Solvable potentials from below for a well between two plateaus

(a) A particle on the line has H = −d²/dx² + V with V = 36 tanh⁴x + tanh³x (ħ²/2m = 1). E₀ < E₁ < … are its levels. Bound the first levels from below, each by its own solvable potential, and enclose the spacing E₁ − E₀.
(b) As in (a), with V = 36 tanh⁴x + 2 tanh³x.

Bounds are rounded outwards (lower ones down, upper ones up). Percentages and bounds on E₁ − E₀ come from the rounded numbers as printed.

(a) Put t = tanh x ∈ (−1, 1), so that t′ = 1 − t² and V = 36t⁴ + t³, which tends to 35 on the left and 37 on the right.

By the min–max principle, V ≥ V₀ + C everywhere puts each level at least C above the matching level of V₀. The best V₀ can differ for each n.

Level n = 0. The Rosen–Morse potential V₀ = 12t² has levels eₙ = 12 − (3 − n)² while 3 − n > 0, and a continuum from 12. Since
  V − V₀ + 9/8 = 36t⁴ + t³ − 12t² + 9/8 = (t + 5/12)²[36(t − 29/72)² + 1/72] + (1/16)(t + 5/4)² + 19/1728 ≥ 0
min–max gives E₀ ≥ 3 − 9/8 = 15/8.

Level n = 1. The Rosen–Morse potential V₀ = 775t²/36 has levels eₙ = 775/36 − (25/6 − n)² while 25/6 − n > 0, and a continuum from 775/36. Since
  V − V₀ + 7/2 = 36t⁴ + t³ − 775t²/36 + 7/2 = 36(t² + t/72 − 3/10)² + (t + 1)(47t/720 + 169/720) + 91/3600 ≥ 0
min–max gives E₁ ≥ 23/2 − 7/2 = 8.

Level n = 2. The Rosen–Morse potential V₀ = 30t² has levels eₙ = 30 − (5 − n)² while 5 − n > 0, and a continuum from 30. Since
  V − V₀ + 27/4 = 36t⁴ + t³ − 30t² + 27/4 = 36(t² + t/72 − 5/12)² + (t + 1)(61/144 − t/144) + 11/144 ≥ 0
min–max gives E₂ ≥ 21 − 27/4 = 57/4.

Upper bounds. The eigenvalues of H on any two-dimensional subspace, its Ritz values, lie above E₀ and E₁ in turn. Take φ = sech⁴x and the orthogonal χ = tφ. Matrix elements are taken as (g, Hh) = ∫(g′h′ + Vgh). Averaging over the normalized φ², (n + 8)⟨tⁿ⁺¹⟩ = n⟨tⁿ⁻¹⟩, so ⟨t⟩ = 0, ⟨t²⟩ = 1/9, ⟨t³⟩ = 0, ⟨t⁴⟩ = 1/33, ⟨t⁵⟩ = 0 and ⟨t⁶⟩ = 5/429. Then
  (φ, Hφ) = ⟨36t⁴ + t³ + 16t²⟩ = 12/11 + 16/9 = 284/99
  (φ, Hχ) = ⟨36t⁵ + t⁴ + 20t³ − 4t⟩ = 1/33
  (χ, Hχ) = ⟨36t⁶ + t⁵ + 25t⁴ − 10t² + 1⟩ = 60/143 + 25/33 − 10/9 + 1 = 1372/1287
  ‖χ‖² = ⟨t²⟩ = 1/9
The Ritz values solve (E − 284/99)(E − 1372/143) = 1/121, so E₀ ≤ 8020/1287 − √((4328/1287)² + 1/121) < 2.87 and E₁ ≤ 8020/1287 + √((4328/1287)² + 1/121) < 9.60.

So 1.87 ≤ E₀ ≤ 2.87 and 8.00 ≤ E₁ ≤ 9.60, which gives 5.13 ≤ E₁ − E₀ ≤ 7.73. Numerically (not certified) the levels are 2.826, 9.484 and 16.819, so the lower bounds 1.87, 8.00 and 14.25 miss by 14%, 22% and 39% of the first spacing.

(b) Put t = tanh x ∈ (−1, 1), so that t′ = 1 − t² and V = 36t⁴ + 2t³, which tends to 34 on the left and 38 on the right.

Level n = 0. The Rosen–Morse potential V₀ = 88t²/9 has levels eₙ = 88/9 − (8/3 − n)² while 8/3 − n > 0, and a continuum from 88/9. Since
  V − V₀ + 5/6 = 36t⁴ + 2t³ − 88t²/9 + 5/6 = 36(t² + t/36 − 3/20)² + (179/180)(t + 27/179)² + 19/26850 ≥ 0
min–max gives E₀ ≥ 8/3 − 5/6 = 11/6.

Level n = 1. The Rosen–Morse potential V₀ = 99t²/4 + 9t/10 has levels eₙ = 99/4 − (9/2 − n)² − (81/400)/(9/2 − n)² while 9/2 − n > 3√5/10, and a continuum from 477/20. Since
  V − V₀ + 9/2 = 36t⁴ + 2t³ − 99t²/4 − 9t/10 + 9/2 = 36(t² + t/36 − 7/20)² + (1/9)(t − 9/10)² + 14t²/45 ≥ 0
min–max gives E₁ ≥ 61169/4900 − 9/2 = 39119/4900.

Level n = 2. The Rosen–Morse potential V₀ = 30t² + 5t/6 has levels eₙ = 30 − (5 − n)² − (25/144)/(5 − n)² while 5 − n > √15/6, and a continuum from 175/6. Since
  V − V₀ + 19/3 = 36t⁴ + 2t³ − 30t² − 5t/6 + 19/3 = 36(t² + t/36 − 5/12)² + (1/36)(t + 1)(1 − t) + 1/18 ≥ 0
min–max gives E₂ ≥ 27191/1296 − 19/3 = 18983/1296.

Upper bounds. Take φ = (sech x)^(7/2) and the orthogonal χ = tφ. Averaging over the normalized φ², (n + 7)⟨tⁿ⁺¹⟩ = n⟨tⁿ⁻¹⟩, so ⟨t⟩ = 0, ⟨t²⟩ = 1/8, ⟨t³⟩ = 0, ⟨t⁴⟩ = 3/80, ⟨t⁵⟩ = 0 and ⟨t⁶⟩ = 1/64. Then
  (φ, Hφ) = ⟨36t⁴ + 2t³ + 49t²/4⟩ = 27/20 + 49/32 = 461/160
  (φ, Hχ) = ⟨36t⁵ + 2t⁴ + 63t³/4 − 7t/2⟩ = 3/40
  (χ, Hχ) = ⟨36t⁶ + 2t⁵ + 81t⁴/4 − 9t² + 1⟩ = 9/16 + 243/320 − 9/8 + 1 = 383/320
  ‖χ‖² = ⟨t²⟩ = 1/8
The Ritz values solve (E − 461/160)(E − 383/40) = 9/200, so E₀ ≤ 1993/320 − √((1071/320)² + 9/200) < 2.9 and E₁ ≤ 1993/320 + √((1071/320)² + 9/200) < 9.6.

So 1.8 ≤ E₀ ≤ 2.9 and 7.9 ≤ E₁ ≤ 9.6, which gives 5.0 ≤ E₁ − E₀ ≤ 7.8. Numerically (not certified) the levels are 2.82, 9.47 and 16.79, so the lower bounds 1.8, 7.9 and 14.6 miss by 15%, 24% and 33% of the first spacing.